Casimir inequalities for a spin-½ Heisenberg strip with three sites and six squares per cell

Each cell n ∈ ℤ has spins aₙ, bₙ and cₙ of length ½ (ħ = 1), and

H = Σₙ [aₙ·bₙ + aₙ·cₙ + aₙ·aₙ₊₁ + bₙ·bₙ₊₁ + bₙ·cₙ₊₁ + cₙ·bₙ₊₁].

Bound the ground-state energy per cell, e, in exact rationals by adding angular momenta.

Bounds and percentage ranges are rounded outwards (lower ends down, upper ends up), but a fraction's decimal after ≈ is rounded to the nearest. The gap and percentages come from the printed bounds.

Averaged over n, let x = ⟨aₙ·bₙ⟩, y = ⟨aₙ·cₙ⟩, z = ⟨aₙ·aₙ₊₁⟩, u = ⟨bₙ·bₙ₊₁⟩ and v = ⟨bₙ·cₙ₊₁ + cₙ·bₙ₊₁⟩/2, so that e = x + y + z + u + 2v. A block here is two groups of spins, with one coupling inside each and one between them. The pairs in a group of total length A add up to [A(A + 1) − Σs(s + 1)]/2, and groups of lengths A ≥ B have a scalar product in [−B(A + 1), AB]. A block's lowest level, averaged over its images under the lattice's symmetries, is a linear inequality on the means, and a linear program combines these.

Single bonds give x ≥ −3/4, y ≥ −3/4, z ≥ −3/4, u ≥ −3/4 and v ≥ −3/4, so e ≥ −3/4 − 3/4 − 3/4 − 3/4 − 3/2 = −9/2 = −4.5.

Blocks of three spins:
- a₁·(b₁ + c₁) ≥ −½×(1 + 1), so x + y ≥ −1 (the last optimum had −3/2).
- a₂·(a₁ + a₃) ≥ −½×(1 + 1), so z ≥ −1/2 (was −3/4).
- b₂·(b₁ + b₃) ≥ −½×(1 + 1), so u ≥ −1/2 (was −3/4).
- c₂·(b₁ + b₃) ≥ −½×(1 + 1), so v ≥ −1/2 (was −3/4).
Then e = (x + y) + z + u + 2v ≥ −1 − 1/2 − 1/2 − 1 = −3. An optimal point is x = −1/2, y = −1/2, z = −1/2, u = −1/2, v = −1/2.

Blocks of four spins:
- b₂·(b₁ + c₁ + a₂) ≥ −½×(3/2 + 1), so x + u + v ≥ −5/4 (was −3/2).
- a₂·(a₁ + c₂ + a₃) ≥ −½×(3/2 + 1), so y + 2z ≥ −5/4 (was −3/2).
- c₂·(b₁ + a₂ + b₃) ≥ −½×(3/2 + 1), so y + 2v ≥ −5/4 (was −3/2).
Then e = (x + u + v) + (1/2)(y + 2z) + (1/2)(y + 2v) ≥ −5/4 − 5/8 − 5/8 = −5/2 = −2.5. An optimal point is x = −5/12, y = −5/12, z = −5/12, u = −5/12, v = −5/12.

Blocks of five spins:
- a₂·(a₁ + b₂ + c₂ + a₃) ≥ −½×(2 + 1), so x + y + 2z ≥ −3/2 (was −5/3).
- b₂·(b₁ + c₁ + a₂ + b₃) ≥ −½×(2 + 1), so x + 2u + v ≥ −3/2 (was −5/3).
- b₂·(c₁ + a₂ + b₃ + c₃) ≥ −½×(2 + 1), so x + u + 2v ≥ −3/2 (was −5/3).
- b₂·(b₁ + c₁ + b₃ + c₃) ≥ −½×(2 + 1), so u + v ≥ −3/4 (was −5/6).
Then e = (1/2)(x + y + 2z) + (1/4)(x + 2u + v) + (1/4)(x + u + 2v) + (1/2)(y + 2v) + (1/4)(u + v) ≥ −3/4 − 3/8 − 3/8 − 5/8 − 3/16 = −37/16 = −2.3125. An optimal point is x = −3/8, y = −1/2, z = −5/16, u = −3/8, v = −3/8.

Blocks of six spins:
- b₂·(b₁ + c₁ + a₂ + b₃ + c₃) ≥ −½×(5/2 + 1), so x + 2u + 2v ≥ −7/4 (was −15/8).
Then e = (1/2)(x + y + 2z) + (1/2)(x + 2u + 2v) + (1/2)(y + 2v) ≥ −3/4 − 7/8 − 5/8 = −9/4 = −2.25. An optimal point is x = −1/4, y = −3/4, z = −1/4, u = −1/2, v = −1/4.

All two-group blocks of up to six among nine consecutive spins (ordered a₁, b₁, c₁, a₂, …), with 18 unknowns, stay at −9/4.

From above, take products of blocks in which two groups at full length are coupled to their least total spin. The projection theorem gives the moments, and a bond between blocks has their product. Periods of 1, 2 and 3 cells were searched.
- Single spins, repeated every two cells: point a₁, b₂, c₂ up and b₁, c₁, a₂ down. Then x = −1/4, y = −1/4, z = −1/4, u = −1/4 and v = −1/4, so e ≤ −3/2 = −1.5.
- Pairs: nothing lower was found.
- Up to four spins, repeated every two cells: couple b₂ + c₂ + a₃ (spin 3/2) with a₂ to total spin 1, pointing up, so that, for example, ⟨a₂·b₂⟩ = −5/12, ⟨bᶻ₂⟩ = 5/12 and ⟨aᶻ₂⟩ = −1/4; point b₁, c₁ down. Then x = (−5/24 − 5/12)/2 = −5/16, y = (−5/24 − 5/12)/2 = −5/16, z = (−5/48 − 5/12)/2 = −25/96, u = −5/24 and v = −5/24, so e ≤ −145/96 ≈ −1.5104.

Numerically, weighted clusters of 13 spins certify e ≥ −2.120 (2 s for the best cluster tried), and a matrix-product state of bond dimension 32 certifies e ≤ −2.045 (1 s). The gap between the rational bounds −9/4 and −145/96 is 0.740, about 36% of |e| ≈ 2.045. By the numerical bounds, the rational lower bound's own error is 17 to 28% of that gap.

The matrix-product state has x = −0.336, y = −0.411, z = −0.319, u = −0.297 and v = −0.341 (uncertified). Its excess over −9/4, which includes its own error, is the sum of each inequality's slack times its multiplier:

inequality | slack | multiplier | product
x + y + 2z ≥ −3/2 | 0.115 | 1/2 | 0.058
x + 2u + 2v ≥ −7/4 | 0.138 | 1/2 | 0.069
y + 2v ≥ −5/4 | 0.157 | 1/2 | 0.079

These products, from the rounded means, add up to 0.206.

With coupling J on the v bonds, e = x + y + z + u + 2Jv. The inequalities above give:

J | optimal x, y, z, u, v | e ≥
0 to 1 | −1/4, −3/4, −1/4, −1/2, −1/4 | −7/4 − (1/2)J
1 to 4 | −1/4, −1/4, −1/2, −1/4, −1/2 | −5/4 − J